A correlation in the hard-core lattice gas on a two-dimensional net with coordination 2 and 4

The infinite net has sites A and B in each cell (x,y). The bonds are A–B, A–B(−1,0), B–B(0,1) and their translates, where a bare letter means cell 0. Each site holds n = 0 or 1 particles. The Boltzmann weight has a factor (1 − nᵢnⱼ) for each bond and (1/2)^nᵢ for each site. Bound ⟨nᵢnⱼ⟩ on sites B and B(1,0), averaged over the lattice's symmetries, in any periodic Gibbs state.

Bounds are rounded outwards (lower ones down, upper ones up), and the gaps between them come from the printed numbers.

Averaging over lattice symmetries keeps a state Gibbs. In a Gibbs state any finite set of free sites has Boltzmann probabilities given its boundary (the Dobrushin–Lanford–Ruelle equations), but the boundary's distribution is unknown. So any quantity's average lies between its least and greatest conditional mean, and terms that average to zero by symmetry may be added to it first. The tables give these conditional means, with one boundary state for each distinct row of means, and in each ⟨X⟩ is the wanted average. Boundary states that break an exclusion, or leave the free sites no allowed state, cannot occur and are left out.

Let site 0 = A be free, with the boundary 1 = B, 2 = B(−1,0). Take X = n₁n₂.
boundary | odds 0:1 | X
00 | 2:1 | 0
11 | 1:0 | 1
X is least at 00, so ⟨X⟩ ≥ 0. X is greatest at 11, so ⟨X⟩ ≤ 1.

Let sites 0 = B(−1,0) and 1 = A be free, with the boundary 2 = A(−1,0), 3 = B(−1,1), 4 = B(−1,−1), 5 = B. Take X = n₀n₅, Y = n₀, V = n₅ and W = (n₃ + n₄ + n₅)/3. By symmetry ⟨Y⟩ = ⟨V⟩ and ⟨Y⟩ = ⟨W⟩.
boundary | odds 00:01:10 | X | Y | V | W | X + (11/28)(Y − V) − (3/28)(Y − W)
0000 | 2:1:1 | 0 | 1/4 | 0 | 0 | 1/14
0001 | 2:0:1 | 1/3 | 1/3 | 1 | 1/3 | 1/14
0010 | 2:1:0 | 0 | 0 | 0 | 1/3 | 0.036
0011 | 1:0:0 | 0 | 0 | 1 | 2/3 | −0.321
0110 | 2:1:0 | 0 | 0 | 0 | 2/3 | 1/14
0111 | 1:0:0 | 0 | 0 | 1 | 1 | −0.286
1000 | 2:1:0 | 0 | 0 | 0 | 0 | 0
1001 | 1:0:0 | 0 | 0 | 1 | 1/3 | −0.357
X is least at 0000, 0010 and five other rows, so ⟨X⟩ ≥ 0. X + (11/28)(Y − V) − (3/28)(Y − W) is greatest at 0000, 0001 and 0110, so ⟨X⟩ ≤ 1/14.

Let sites 0 = A, 1 = B and 2 = A(1,0) be free, with the boundary 3 = B(−1,0), 4 = B(0,1), 5 = B(0,−1), 6 = B(1,0). Take X = (n₁n₃ + n₁n₆)/2, Y = n₁, V = (n₃ + n₆)/2 and W = (n₄ + n₅)/2. By symmetry ⟨Y⟩ = ⟨V⟩ and ⟨V⟩ = ⟨W⟩.
boundary | odds 000:001:010:100:101 | X | Y | V | W | X + (11/34)(Y − V) − (1/17)(V − W)
0000 | 4:2:2:2:1 | 0 | 2/11 | 0 | 0 | 1/17
0001 | 2:0:1:1:0 | 1/8 | 1/4 | 1/2 | 0 | 0.015
0010 | 4:2:0:2:1 | 0 | 0 | 0 | 1/2 | 0.029
0011 | 2:0:0:1:0 | 0 | 0 | 1/2 | 1/2 | −0.162
0110 | 4:2:0:2:1 | 0 | 0 | 0 | 1 | 1/17
0111 | 2:0:0:1:0 | 0 | 0 | 1/2 | 1 | −0.132
1001 | 2:0:1:0:0 | 1/3 | 1/3 | 1 | 0 | 1/17
1011 | 1:0:0:0:0 | 0 | 0 | 1 | 1/2 | −0.353
1111 | 1:0:0:0:0 | 0 | 0 | 1 | 1 | −0.324
X is least at 0000, 0010 and five other rows, so ⟨X⟩ ≥ 0. X + (11/34)(Y − V) − (1/17)(V − W) is greatest at 0000, 0110 and 1001, so ⟨X⟩ ≤ 1/17.

Using every such identity gives a linear program for the boundary states' probabilities. Each row below adds one set of free sites, which replaces any that it contains. Gaps are relative to |⟨nᵢnⱼ⟩|, which is 0.0297 at the last row's midpoint.
region added | unknowns | ⟨nᵢnⱼ⟩ ≥ | ⟨nᵢnⱼ⟩ ≤ | gap | time
each single site | 12 | 0.000 | 0.251 | 845% | 0.01 s
B(−1,0), A | 12 | 0.000 | 0.059 | 199% | <0.01 s
B, B(0,1) | 36 | 0.000 | 0.053 | 178% | 0.02 s
A, B, A(1,0) | 33 | 0.000 | 0.053 | 178% | 0.02 s
B(−1,0), A, B | 57 | 0.020 | 0.053 | 111% | 0.03 s
B(−1,0), A, B, A(1,0) | 64 | 0.023 | 0.043 | 67% | 0.03 s
A, B, A(1,0), B(1,0), A(2,0) | 48 | 0.023 | 0.043 | 67% | 0.02 s
A, B, A(1,0), A(0,1), B(0,1), A(1,1) | 38 | 0.025 | 0.038 | 44% | 0.03 s
B(−1,0), A, B, A(1,0), A(0,1), B(0,1), A(1,1) | 120 | 0.0276 | 0.0318 | 14% | 0.1 s
A, B, A(1,0), B(1,0), A(2,0), A(0,1), B(0,1), A(1,1) | 96 | 0.0276 | 0.0318 | 14% | 0.1 s

In row 10, the range is [0.0000, 0.0910] from one region and its own symmetries alone, [0.0234, 0.0374] with identities between single sites and [0.0275, 0.0318] with those between pairs. Using translations as the only lattice symmetry gives [0.0253, 0.0371]. The largest shifts, in total variation, that each neighbour alone can cause in a site's distribution sum to as much as 4×1/3 ≈ 1.33, so Dobrushin's criterion does not apply. With the weight (1/2)^(nᵢ) changed to w^(nᵢ), row 10 gives [0.0117, 0.0123] at w = 1/5, [0.0197, 0.0215] at w = 1/3, [0.0338, 0.0409] at w = 2/3 and [0.0377, 0.0476] at w = 4/5.